Ground state of 4 logarithmic charges on the half-line x > 0 beside 1 fixed charge

4 classical unit charges move on the half-line x > 0, with the pair energy −ln|x − x′|. Each also has the energy U(x) = (1/2)x − (3/2) ln|x|, from a uniform field and a charge 3/2 fixed at 0. Find the lowest energy E₀, and how close small clusters come to it from below.

Bounds are rounded outwards (lower ones down, upper ones up). Gaps come from the printed bounds.

With the order fixed, every term is convex, so the energy lies above its tangent plane and a stationary point is that sector's minimum. Following Stieltjes, let y = Π(x − x_i). The force on x_i from the other mobile charges is y″/(2y′), and must equal U′ = 1/2 − (3/2)/x. So xy″ + (−x + 3)y′ vanishes at all 4 zeros of y, and is a multiple of y. The leading power fixes the factor as −4.

The operator acts as x ↦ −x + 3, x² ↦ −2x² + 8x, x³ ↦ −3x³ + 15x², x⁴ ↦ −4x⁴ + 24x³. Matching powers from the top, each coefficient is the one before times −24, −15/2, −8/3, −3/4, so y is proportional to the Laguerre polynomial x⁴ − 24x³ + 180x² − 480x + 360, with zeros at 1.227, 3.413, 6.903, 12.458.

The energy needs only symmetric functions. The discriminant Π(x_i − x_j)² is 2¹⁵·3⁶·5², while |y(0)| = 2³·3²·5 and Σx = 24. So
E₀ = 12 − 12 ln 2 − 6 ln 3 − 2.5 ln 5,
which lies between −6.933035 and −6.933034.

Cluster bounds, for comparison. Averaging over all subsets of m charges, E is 12/(m(m − 1)) times the mean energy of a subset in the weaker field tU, with t = (m − 1)/3. The same equation gives a subset's minimum. The last column is the gap per pair, relative to the unit coupling.
m | t | polynomial | best positions | minimum | factor | lower bound | gap
2 | 1/3 | x² − 12x + 18 | 1.757, 10.243 | −1.58352 | 6 | −9.502 | 43%
3 | 2/3 | x³ − 18x² + 81x − 81 | 1.404, 4.958, 11.638 | −3.88751 | 2 | −7.776 | 14%